Weighted clusters for the mixed-spin (1, 3/2) Heisenberg model on the two-sublattice square lattice

Spins 1 (A sites) and 3/2 (B sites) sit on the infinite square lattice. Its 2D cell has two sites (A, B), and B(1,0) is B shifted by (1,0) cells. Each cell's four bonds are equivalent, with J = 1: A–B, A–B(1,0), A–B(0,1), A–B(1,1).
H = Σ J Sᵢ·Sⱼ counts each bond once, with ħ = 1. Bound the ground-state energy per site, e.

Bounds are rounded outwards (lower ones down, upper ones up), and a tiny safety margin can shift even round values. Gaps and percentages come from the printed numbers.

Let c be the mean of ⟨S·S⟩ over the bonds. Then e = 2c. Adding angular momenta shows 4c ≥ −7 on a four-arm star (A, B, B(1,0), B(0,1), B(1,1)). Multiplying by 0.5 gives e ≥ −3.5000.

Any state bounds e from above. These repeat a unit along the given cell vectors, perhaps with commuting or disjoint gates on top, so that interval arithmetic can evaluate them on the infinite lattice.
optimized unit | repeated by | e ≤
two unentangled spins | (1,0) (0,1) | −3 + 10⁻⁶
two spins with 4 commuting gates exp(−iθSᶻSᶻ), one a bond, in local axes | (1,0) (0,1) | −3.3145
one 8-site cluster | (2,0) (1,−2) | −3.2208
one 8-site cluster joined by four 2-site gates | (2,0) (0,2) | −3.3171

For Anderson's cluster bound, spread one cell's total coupling, 4 for c, over the matching terms in a cluster, to make an operator W. Averaged over its symmetry copies, ⟨W⟩ = 2e in the ground state, so e ≥ λ/2 for its lowest eigenvalue λ. The weights can be tuned, and other terms added with weights that cancel over equivalent places, since neither changes that average. These are six of 35 clusters tried with tuned weights, each the best trade-off of bound and simplicity in its size range, except IV, picked as a weaker contrast:
I, A with two of its four neighbours: A, B(1,0), B(0,1)
II, A with three of its four neighbours: A, B, B(1,0), B(0,1)
III, A with its four neighbours: A, B, B(1,0), B(0,1), B(1,1)
IV, B with its four neighbours: B, A, A(−1,0), A(0,−1), A(−1,−1)
V, a bond with four of its six neighbours and one further site: A, B, A(−1,−1), B(1,1), A(1,1), B(1,0), B(0,1)
VI, A with its four neighbours and four further sites: A, B, B(1,0), B(0,1), B(1,1), A(1,0), A(−1,0), A(0,1), A(0,−1)

The table has certified lower bounds on e, with the number of free weights in brackets. The gap is from a row's best bound to the best trial state's energy, relative to that energy's magnitude, 3.3171.
cluster | sites | bonds | equal weights | tuned weights | added pair terms | added four-site terms | gap | seconds
I | 3 | 2 | −4.0001 | none free | none free | not run | 21% | <0.1
II | 4 | 3 | −3.6667 | −3.6667 (1) | −3.6667 (2) | none free | 11% | <0.1
III | 5 | 4 | −3.5001 | none free | none free | none free | 5.5% | 0.1
IV | 5 | 4 | −3.7501 | none free | none free | none free | 13% | <0.1
V | 7 | 6 | −3.7925 | −3.5001 (2) | −3.5001 (6) | −3.5001 (8) | 5.5% | 0.8
VI | 9 | 12 | −3.7036 | −3.5001 (1) | −3.5001 (2) | not run | 5.5% | 6
The 4 sites of II beat the 5 of IV by 0.0834.

Number the sites of III from 1 to 5. Equal weights put 1 for c on 1–2, 1–3, 1–4, 1–5. For total Sᶻ = 3, 4, 5, 6, 7, W's lowest levels are −7.0000, −7.0000, −7.0000, −1.0000, 6.0000, and no other sector goes below the least of them. Interval Cholesky factorization proves W ≥ −7.0001, so e ≥ −3.5001.

No cluster here improves on the −3.5000 worked out above. So −3.5000 ≤ e ≤ −3.3171, which is 0.3171 to 0.5000 below the unentangled state's −3. Quantum Monte Carlo on 968 sites at temperature 1/20 gives an uncertified −3.3814 ± 0.0005, 65% of the way from the lower bound to the upper.